Rotational levels of ²³Na³¹P⁻ up to J = 60

For the ⁴Σ⁻ state of ²³Na³¹P⁻, with electron spin ignored, let ρ = r/(2.825 Å) > 0 be the scaled bond length and z = 1 − 1/ρ. At rotational quantum number J, in cm⁻¹,

H_J = 0.1601(−d²/dρ² + J(J + 1)/ρ²) + V, V = 66100z² − 86000z³ − 32000z⁴ − 157000z⁵ + 1200000z⁶.

The constant B = 0.1601 belongs to the reduced mass 13.196 u. V was fitted to B3LYP/def2-TZVPPD energies from 2.45 to 3.54 Å (rms error 1 cm⁻¹ about its unrounded minimum) and made to keep a single well outside that range; the rounded numbers define H_J.

Bound the lowest eigenvalue E(J) for J ≤ 60, and the rotational constant B₀ = 0.1601⟨1/ρ²⟩ of the J = 0 state. All claims are about this model, not about experiment.

Bounds, including the coefficients of linear ones, the range of B₀'s percentage change and any figure marked "at least", are rounded outwards (lower ones down, upper ones up). Gaps and percentages come from the printed numbers.

By Sturm's theorem V ≥ 42730z² for all z < 1. The right side is Kratzer's potential, 42730/ρ² − 85460/ρ + 42730. Its 1/ρ² term joins the centrifugal one, leaving a Coulomb problem at any J. With g = 42730/0.1601 = 266895.690 and n = ½ + √(g + (J + ½)²),

E(J) ≥ 42730·(1 − g/n²).

At J = 0, n = 517.119725 and E ≥ 82.6; at J = 60, n = 520.649921 and E ≥ 658.9. The curve 42700z², also under V and with its own g = 266708.307, gives a lower bound β on the next level when n is raised by 1.

Trial functions ρ^p exp(−bρ) have rational moments. For J = 0 take p = 642 and b = 640, so that (1284 − k)⟨zᵏ⁺¹⟩ = (4 − 2k)⟨zᵏ⟩ + k⟨zᵏ⁻¹⟩ and ⟨z⟩ = 0.00312, ⟨z²⟩ = 0.00078428, ⟨z³⟩ = 4.86×10⁻⁶, ⟨z⁴⟩ = 1.83×10⁻⁶, ⟨z⁵⟩ = 9.47×10⁻⁹ and ⟨z⁶⟩ = 7.11×10⁻⁹. The kinetic energy is 0.1601·640²/1283 = 51.112 and ⟨V⟩ = 51.841 − 0.418 − 0.059 − 0.001 + 0.009. The sum ε, rounded up below, is an upper bound, and with the variance σ² Temple's lower bound is ε − σ²/(β − ε).

J | Kratzer's bound | p | b | ε | σ² | β | Temple's bound
0 | 82.6 | 642 | 640 | 102.49 | 21.6 | 247 | 102.33
15 | 120.9 | 640.36 | 638 | 140.68 | 21.8 | 285 | 140.52
30 | 230.5 | 639.4 | 636 | 250.24 | 21.7 | 394 | 250.08
45 | 410.5 | 635.2 | 630 | 430.44 | 22.1 | 573 | 430.27
60 | 658.9 | 632.65 | 625 | 680.06 | 21.8 | 820 | 679.90

At J = 60 the gap between the bounds, relative to the rotational energy 577.6, is 3.7% with Kratzer's curve (200 ms) and 0.028% with Temple's (70 ms, given β). Mixing in the powers ρ^(p−2) to ρ^(p+2) gives [680.01903, 680.01919], or 2.8×10⁻⁵% (4 ms, given β, p and b), and with ρ^(p−4) to ρ^(p+4) the gap is 3.5×10⁻⁷% (6 ms). Those nine functions give 102.448396 ≤ E(0) ≤ 102.448398, 140.642309 ≤ E(15) ≤ 140.642310, 250.199886 ≤ E(30) ≤ 250.199887, 430.394136 ≤ E(45) ≤ 430.394137 and 680.019168 ≤ E(60) ≤ 680.019170.

H_J is linear in λ = J(J + 1), so E is a minimum of linear functions and concave in λ. It lies above the chord from λ = 0 to 3660, and below the line given by the J = 0 trial function, whose ⟨1/ρ²⟩ is 1280²/(1284·1283). For all 61 values of J at once,

102.448 + 0.157806λ ≤ E(J) ≤ 102.49 + 0.159229λ.

At J = 30 (λ = 930) this reads 249.20758 ≤ E ≤ 250.57297. The chord loses 0.99 there, against 20 for Kratzer's curve.

B₀ is the slope at λ = 0, so it lies between the slopes of the chords on either side. The operator is just as well defined for the unphysical λ = ±¼. Thirteen functions give E ≥ 102.408588349 at λ = −¼, E ≤ 102.448397050 at 0 and E ≥ 102.488205701 at ¼, so 0.15923460 ≤ B₀ ≤ 0.15923481. Zero-point motion thus changes the rotational constant of ²³Na³¹P⁻ by −0.5406% to −0.5404%. Dunham's first-order estimate, with ω = 2√(0.1601·66100) and a₁ = −86000/66100 − 2, is B + 3B²(1 + a₁)/ω = 0.15923999, too high by at least 5.1×10⁻⁶.

Concavity also makes the rigid rotor E(0) + B₀λ an upper bound. Its certified excess, beside the usual centrifugal estimate (0.1601²/66100)λ², is:

J | excess | estimate
15 | [0.022390, 0.022444] | 0.0223359
30 | [0.33668, 0.33689] | 0.33539
45 | [1.66988, 1.67032] | 1.66158
60 | [5.22786, 5.22864] | 5.1945

At J = 60 the estimate is too low by at least 0.033.

Gaps and ratios use the printed bounds unless stated. Intermediate decimals and uncertified values are each rounded from full precision.